The best shape of cluster for the spinless model with two repulsions on the square lattice with diagonal bonds at n = 1/2

Spinless fermions move on an infinite two-dimensional lattice. The bond vectors, in the lattice basis, are of three types:
  α (sides): (1,0), (0,1), with t = 1, V = 4
  β (diagonals): (1,1), (1,−1), with t = 0.5, V = 2
  γ (farther pairs): (2,0), (0,2), with t = 0, V = 1
Each site has twelve bonds.

  H = Σ_bonds [−t T_ij + V q_i q_j],

with T_ij = c†_i c_j + h.c. and q_i = n_i − ½. There are n = 1/2 fermions per site, and e is the ground-state energy per site.

Which of these clusters of nine sites gives the highest lower bound on e? Sites are named by position, so 10 is the site at (1,0).
  (a) 03 05 11 12 13 21 22 31 40
  (b) 03 10 12 14 16 21 22 23 32
  (c) 00 01 02 04 10 11 13 21 23
  (d) 02 11 12 20 21 22 23 24 42
  (e) 00 01 02 03 04 05 11 12 14
  (f) 01 02 10 11 12 13 20 21 31
  (g) 00 01 02 03 10 11 12 21 22
  (h) 01 02 03 10 11 12 13 21 22
  (i) 00 01 02 10 11 12 20 21 22

Bounds are rounded outwards (lower ones down, upper ones up). Gaps come from the printed numbers.

Averaging a ground state over the lattice's symmetries keeps its energy and gives equivalent terms equal means. So if a cluster operator h has the same total coefficient, for each type of term, as one cell of H − μ Σ q_i, then e = ⟨h⟩, which is at least the lowest level λ of h over all sectors of particle number. Each bound has its own best μ, and a cluster's means refer to a mixture of the lowest states of h with the right density. A cell has two α bonds, two β bonds and two γ bonds, so with the sites numbered as listed, equal weights are:
cluster | bonds | shape | weight of a bond (α, β, γ) | of a site
(a) | α 15 34 36 45 47 67 68, β 14 37 46 57 78 89, γ 12 35 38 | eleven triangles, two dangling sites | 2/7, 1/3, 2/3 | 1/9
(b) | α 37 67 78 79, β 13 14 26 36 38 48 69 89, γ 18 23 34 39 45 68 | 15 triangles, one dangling site | 1/2, 1/4, 1/3 | 1/9
(c) | α 12 15 23 26 56 68 79, β 16 25 36 37 47 58, γ 13 28 34 67 89 | twelve triangles, 4-ring | 2/7, 1/3, 2/5 | 1/9
(d) | α 13 23 25 36 45 56 67 78, β 12 24 26 35 37, γ 16 46 57 68 69 | 14 triangles, one dangling site | 1/4, 2/5, 2/5 | 1/9
(e) | α 12 23 27 34 38 45 56 59 78, β 17 28 37 48 49 69, γ 13 24 35 46 89 | 16 triangles | 2/9, 1/3, 2/5 | 1/9
(f) | α 12 14 25 34 37 45 48 56 78 89, β 13 15 24 26 38 47 58 79, γ 18 35 46 49 | 22 triangles | 1/5, 1/4, 1/2 | 1/9
(g) | α 12 15 23 26 34 37 56 67 68 79 89, β 16 25 27 36 47 58 69 78, γ 13 24 28 39 57 | 26 triangles | 2/11, 1/4, 2/5 | 1/9
(h) | α 12 15 23 26 37 45 56 58 67 69 89, β 14 16 25 27 36 48 59 68 79, γ 13 18 29 46 57 | 29 triangles | 2/11, 2/9, 2/5 | 1/9
(i) | α 12 14 23 25 36 45 47 56 58 69 78 89, β 15 24 26 35 48 57 59 68, γ 13 17 28 39 46 79 | 30 triangles | 1/6, 1/4, 1/3 | 1/9

Upper bounds come from trial states. Uncorrelated sites, filled at random, have energy 0. A Hartree–Fock state in a quadrupled cell (densities that differ by up to 0.78 on equivalent sites) gives e ≤ −1.3268. Separate strips holding 11/15 of the bonds, in matrix-product states of bond dimension 50, give e ≤ −1.2047. A gap is the distance from a lower bound to −1.3268, relative to the energy 1.3268 gained over the uncorrelated sites.

Each bound is at its best μ. N lists the particle numbers in one optimal mixture, with uncertified probabilities.
cluster | equal weights | optimized weights | gap | N | seconds
(a) | −2.3818 | −1.8961 | 43% | 3 (0.03), 4 (0.60), 5 (0.21), 6 (0.16) | 0.7
(b) | −2.4153 | −2.0308 | 53% | 3 (0.085), 4 (0.416), 5 (0.413), 6 (0.086) | 1
(c) | −2.5654 | −1.8969 | 43% | 4 (0.50), 5 (0.50) | 1
(d) | −2.2767 | −1.8286 | 38% | 3 (0.24), 4 (0.24), 5 (0.29), 6 (0.23) | 0.5
(e) | −2.1217 | −1.8556 | 40% | 4 (0.50), 5 (0.50) | 0.6
(f) | −1.9737 | −1.6795 | 27% | 3 (0.145), 4 (0.361), 5 (0.344), 6 (0.150) | 0.3
(g) | −1.8824 | −1.6522 | 25% | 4 (0.595), 5 (0.310), 6 (0.095) | 0.6
(h) | −1.8358 | −1.6260 | 23% | 3 (0.04), 4 (0.50), 5 (0.38), 6 (0.08) | 0.6
(i) | −1.7587 | −1.6236 | 22% | 4 (0.50), 5 (0.50) | 0.1

Cluster (i) is best either way. Reweighting helps (c) most, by 0.6685.

The weights of (b), at μ = 0.5, round to
  h = −0.5 T_37 − 0.5 T_67 − 0.5 T_78 − 0.5 T_79 − 0.25 T_36 − 0.25 T_38 − 0.25 T_69 − 0.25 T_89 + 2 q_3 q_7 + 2 q_6 q_7 + 2 q_7 q_8 + 2 q_7 q_9 + q_3 q_6 + q_3 q_8 + q_6 q_9 + q_8 q_9 + q_3 q_9 + q_6 q_8 − 0.5 q_7.
With 0, 1, 2, … fermions the lowest levels are about 3.75, −1.25, −2.031, −2.031, −2.031, −2.031, −2.031, −2.031, −0.75, 3.25. The proved minimum gives e ≥ −2.0308.

The weights of (h), at μ = 0.93, round to
  h = −0.14 T_12 − 0.17 T_15 − 0.12 T_23 − 0.29 T_26 − 0.11 T_37 − 0.12 T_45 − 0.31 T_56 − 0.16 T_58 − 0.26 T_67 − 0.17 T_69 − 0.15 T_89 − 0.05 T_14 − 0.15 T_16 − 0.17 T_25 − 0.11 T_27 − 0.2 T_36 − 0.03 T_48 − 0.12 T_59 − 0.15 T_68 − 0.02 T_79 + 0.34 q_1 q_2 + 0.76 q_1 q_5 + 0.28 q_2 q_3 + 1.28 q_2 q_6 + 0.06 q_3 q_7 + 0.6 q_4 q_5 + 2.04 q_5 q_6 + 0.7 q_5 q_8 + 0.82 q_6 q_7 + 1.03 q_6 q_9 + 0.09 q_8 q_9 + 0.3 q_1 q_4 + 0.75 q_1 q_6 + 0.52 q_2 q_5 + 0.38 q_2 q_7 + 0.34 q_3 q_6 + 0.25 q_4 q_8 + 0.5 q_5 q_9 + 0.65 q_6 q_8 + 0.31 q_7 q_9 + 0.07 q_1 q_3 + 0.29 q_1 q_8 + 0.44 q_2 q_9 + 0.7 q_4 q_6 + 0.5 q_5 q_7 − 0.07 q_1 − 0.17 q_2 − 0.07 q_3 + 0.02 q_4 − 0.18 q_5 − 0.27 q_6 − 0.06 q_7 − 0.06 q_8 − 0.07 q_9.
The levels are about 3.96, −0.31, −1.40, −1.629, −1.629, −1.626, −1.626, −1.50, −0.66, 3.03. The proved minimum gives e ≥ −1.6290. A separate certificate, not shown, has less rounded coefficients, and its own minimum over all particle numbers gives −1.6260.

For (i), at μ = 1.27, h is the sum over rows of the coefficient times the average of the operators.
operators | equal share | mean at equal shares (uncertified) | optimized coefficient, rounded
T_ij on α bonds, total −2:
  T_12, T_14, T_23, T_36, T_47, T_69, T_78, T_89 | 2/3 | 0.47 | −1.12
  T_25, T_45, T_56, T_58 | 1/3 | 0.31 | −0.88
T_ij on β bonds, total −1:
  T_15, T_35, T_57, T_59 | 1/2 | 0.24 | −0.55
  T_24, T_26, T_48, T_68 | 1/2 | 0.06 | −0.45
q_i q_j on α bonds, total 8:
  q_1 q_2, q_1 q_4, q_2 q_3, q_3 q_6, q_4 q_7, q_6 q_9, q_7 q_8, q_8 q_9 | 2/3 | −0.10 | 2.41
  q_2 q_5, q_4 q_5, q_5 q_6, q_5 q_8 | 1/3 | −0.03 | 5.59
q_i q_j on β bonds, total 4:
  q_1 q_5, q_3 q_5, q_5 q_7, q_5 q_9 | 1/2 | −0.04 | 1.34
  q_2 q_4, q_2 q_6, q_4 q_8, q_6 q_8 | 1/2 | −0.005 | 2.66
q_i q_j on γ bonds, total 2:
  q_1 q_3, q_1 q_7, q_3 q_9, q_7 q_9 | 2/3 | −0.03 | 0.71
  q_2 q_8, q_4 q_6 | 1/3 | −0.07 | 1.29
q_i, total −1.27:
  q_1, q_3, q_7, q_9 | 4/9 | 0.05 | −0.33
  q_2, q_4, q_6, q_8 | 4/9 | 0.02 | −0.56
  q_5 | 1/9 | −0.29 | −0.38
The levels are about 4.13, 0.13, −0.79, −1.40, −1.624, −1.625, −1.44, −1.11, −0.36, 2.86. The proved minimum gives e ≥ −1.6248. A separate certificate with less rounded coefficients gives −1.6236. Equal weights let ⟨q_1⟩ exceed ⟨q_5⟩ by 0.34, and the optimum brings both to about 0.00.

The gap 0.2968 of (i) splits among the terms of H by the difference of their uncertified means:
term | coefficient per site | mean in the bound | in the best trial state | part of the gap
T_ij on α bonds | −2 | 0.3812 | 0.2490 | 0.264
T_ij on β bonds | −1 | 0.1397 | 0.0460 | 0.094
q_i q_j on α bonds | 8 | −0.0719 | −0.0964 | −0.196
q_i q_j on β bonds | 4 | −0.0069 | −0.0027 | 0.017
q_i q_j on γ bonds | 2 | −0.0595 | −0.0006 | 0.118

Two shapes can share H, each adding its own λ. Pairing (i) with (h) gives −1.6235, and pairing it with (a), (b), (c), (d), (e), (f) or (g) gains nothing at this precision.

Result: −1.6235 ≤ e ≤ −1.3268, a gap of 22%. The lower bound comes from pairing (i) with (h), by a separate certificate that is not shown.

With V tripled, the optimized bounds become (a) −3.9177, (b) −3.7498, (c) −3.9117, (d) −3.8448, (e) −3.8890, (f) −3.3541, (g) −3.3072, (h) −3.2599 and (i) −3.2901, so now (h) is best.